The order of the low levels of two electrons on six charges 2/3 (centred trigonal bipyramid, R = 2.5 bohr)

Two electrons move in the continuum around fixed point charges: X(2) and X(3) are the poles of a trigonal bipyramid and X(4), X(5) and X(6) its equator, all at a distance R from X(1) at its centre, where R = 2.5. In atomic units Ĥ = h₁ + h₂ + 1/r₁₂, with h = −∇²/2 − (2/3)/r_X(1) − (2/3)/r_X(2) − (2/3)/r_X(3) − (2/3)/r_X(4) − (2/3)/r_X(5) − (2/3)/r_X(6). Energies omit the Coulomb energy among the centres, 5·(4/9)/2.5 + 6·(4/9)/3.536 + 3·(4/9)/4.33 + (4/9)/5 ≈ 2.040. The point group is D3h, with X(1) at (0, 0, 0), X(2) at (0, 0, 2.50) and X(4) at (2.50, 0, 0) and the others placed by symmetry. Levels are numbered 1¹A₁′, 2¹A₁′, … in each sector. How much of their order can be proved?

Bounds are rounded outwards (lower ones down, upper ones up). Gaps come from the printed numbers.

The states of h below −0.4 are counted by the eigenvalues above 1 of its Birman–Schwinger kernel. Expanding that in 1224 Sturmians, with a bound on the rest, shows that eigenvalue number 27 is at most 0.957, so there are only 26: 6×a₁′ + 3×a₂″ + 5×e′ + 3×e″ + a₂′. Gaussian orbitals |i⟩ approximate those, and a₂″ + a₁′ + e′ + e″ more allow for correlation. Bounds on their residuals prove h ≥ Σ eᵢ|i⟩⟨i| − 0.4(1 − P), where P projects on all 32. These are the main ones used below, with their radius about the centre of charge, their mean inverse distance from each kind of centre (which shows where they sit) and their e:

orbital | √⟨r²⟩ | ⟨1/r_X(1)⟩ | ⟨1/r_X(2)⟩ | ⟨1/r_X(4)⟩ | e
1a₁′ | 1.88 | 0.81 | 0.40 | 0.40 | −1.5150
1a₂″ | 2.73 | 0.44 | 0.54 | 0.30 | −1.1378
1e′ | 2.77 | 0.43 | 0.30 | 0.45 | −1.1034
2a₁′ | 3.22 | 0.40 | 0.52 | 0.30 | −0.9017
3a₁′ | 3.4 | 0.53 | 0.28 | 0.37 | −0.8701
2e′ | 3.6 | 0.33 | 0.26 | 0.33 | −0.7381
1e″ | 3.8 | 0.31 | 0.30 | 0.27 | −0.7090

Without repulsion a configuration has its bare energy, the sum of its e. A state with an electron outside P is only known to lie above −1.5150 − 0.4 = −1.9150, a ceiling on every bound from these orbitals. Bazley's projection restores part of the repulsion: by Cauchy–Schwarz, 1/r₁₂ is at least the operator that is (Q r₁₂ Q)⁻¹ on a set Q of configurations and 0 elsewhere, so that replacement lowers every level. Here Q holds all 1024 products, and the true Ĥ in the same space gives upper bounds (19 s). Each gap is relative to the level's distance below the one-electron ion at −1.515.

level | leading configuration (uncertified) | its bare energy | lower | upper | gap
1¹A₁′ | (1a₁′)² 90% | −1.5150 − 1.5150 = −3.0300 | −2.586 | −2.569 | 1.6%
1³A₂″ | 1a₁′ 1a₂″ 97% | −1.5150 − 1.1378 = −2.6528 | −2.349 | −2.342 | 0.85%
1³E′ | 1a₁′ 1e′ 97% | −1.5150 − 1.1034 = −2.6184 | −2.314 | −2.305 | 1.1%
1¹A₂″ | 1a₁′ 1a₂″ 90% | −1.5150 − 1.1378 = −2.6528 | −2.256 | −2.236 | 2.8%
1¹E′ | 1a₁′ 1e′ 89% | −1.5150 − 1.1034 = −2.6184 | −2.238 | −2.218 | 2.8%
2¹A₁′ | 1a₁′ 2a₁′ 67% | −1.5150 − 0.9017 = −2.4167 | −2.128 | −2.117 | 1.8%
1³A₁′ | 1a₁′ 2a₁′ 93% | −1.5150 − 0.9017 = −2.4167 | −2.123 | −2.110 | 2.2%
2³A₁′ | 1a₁′ 3a₁′ 92% | −1.5150 − 0.8701 = −2.3851 | −2.101 | −2.091 | 1.7%
3¹A₁′ | 1a₁′ 3a₁′ 61% | −1.5150 − 0.8701 = −2.3851 | −2.040 | −2.011 | 5.8%
1¹E″ | 1a₁′ 1e″ 52% | −1.5150 − 0.7090 = −2.2240 | −1.995 | −1.990 | 1.1%
2¹E′ | 1a₁′ 2e′ 72% | −1.5150 − 0.7381 = −2.2531 | −1.992 | −1.985 | 1.5%
2³E′ | 1a₁′ 2e′ 92% | −1.5150 − 0.7381 = −2.2531 | −1.984 | −1.974 | 2.2%
1³E″ | 1a₁′ 1e″ 86% | −1.5150 − 0.7090 = −2.2240 | −1.965 | −1.958 | 1.6%
2³E″ | 1a₂″ 1e′ 90% | −1.1378 − 1.1034 = −2.2412 | −1.957 | −1.949 | 1.8%
1³A₂′ | (1e′)² 96% | −1.1034 − 1.1034 = −2.2068 | −1.942 | −1.934 | 1.9%

The same calculation puts every other level at −1.919 or above, so exactly 4·1 + 3·2 + 4·3 + 4·6 = 46 states lie lower, counting each level's spin and spatial degeneracy. The proved order is 1¹A₁′ < 1³A₂″ < 1³E′ < {1¹A₂″, 1¹E′} < {2¹A₁′, 1³A₁′} < 2³A₁′ < 3¹A₁′ < {1¹E″, 2¹E′} < 2³E′ < 1³E″ < 2³E″ < 1³A₂′, with overlapping enclosures in braces. Repulsion puts 1³E′ below 1¹A₂″, although 1a₁′ 1e′ starts 0.0344 above 1a₁′ 1a₂″.

Separate Temple–Lehmann bounds with correlated Gaussians narrow 1¹A₁′ to [−2.5731332, −2.5731065], 1³A₂″ to [−2.3441896, −2.3441667], 1³E′ to [−2.3074208, −2.3073385], 1³A₁′ to [−2.1150, −2.1139] and 2³A₁′ to [−2.09456, −2.09372]. That sharpens the order to 1¹A₁′ < 1³A₂″ < 1³E′ < {1¹A₂″, 1¹E′} < 2¹A₁′ < 1³A₁′ < 2³A₁′ < 3¹A₁′ < {1¹E″, 2¹E′} < 2³E′ < 1³E″ < 2³E″ < 1³A₂′.

Where one configuration makes up at least half of both a triplet and a singlet of the same symmetry, the best of these enclosures test Hund's rule. The means are those of the pure configuration in each spin:

configuration | levels | ⟨r₁₂⟩ | ⟨1/r₁₂⟩ | singlet − triplet | lower level
1a₁′ 1a₂″ | 1³A₂″, 1¹A₂″ | 3.48, 2.68 | 0.328, 0.477 | [0.0881667, 0.1081896] | triplet
1a₁′ 1e′ | 1³E′, 1¹E′ | 3.46, 2.77 | 0.330, 0.462 | [0.0693385, 0.0894208] | triplet
1a₁′ 2a₁′ | 1³A₁′, 2¹A₁′ | 3.53, 3.41 | 0.322, 0.390 | [−0.0141, −0.0020] | singlet
1a₁′ 3a₁′ | 2³A₁′, 3¹A₁′ | 3.66, 3.47 | 0.313, 0.431 | [0.05372, 0.08356] | triplet
1a₁′ 2e′ | 2³E′, 2¹E′ | 3.83, 3.76 | 0.300, 0.333 | [−0.018, −0.001] | singlet
1a₁′ 1e″ | 1³E″, 1¹E″ | 3.99, 3.94 | 0.289, 0.315 | [−0.037, −0.025] | singlet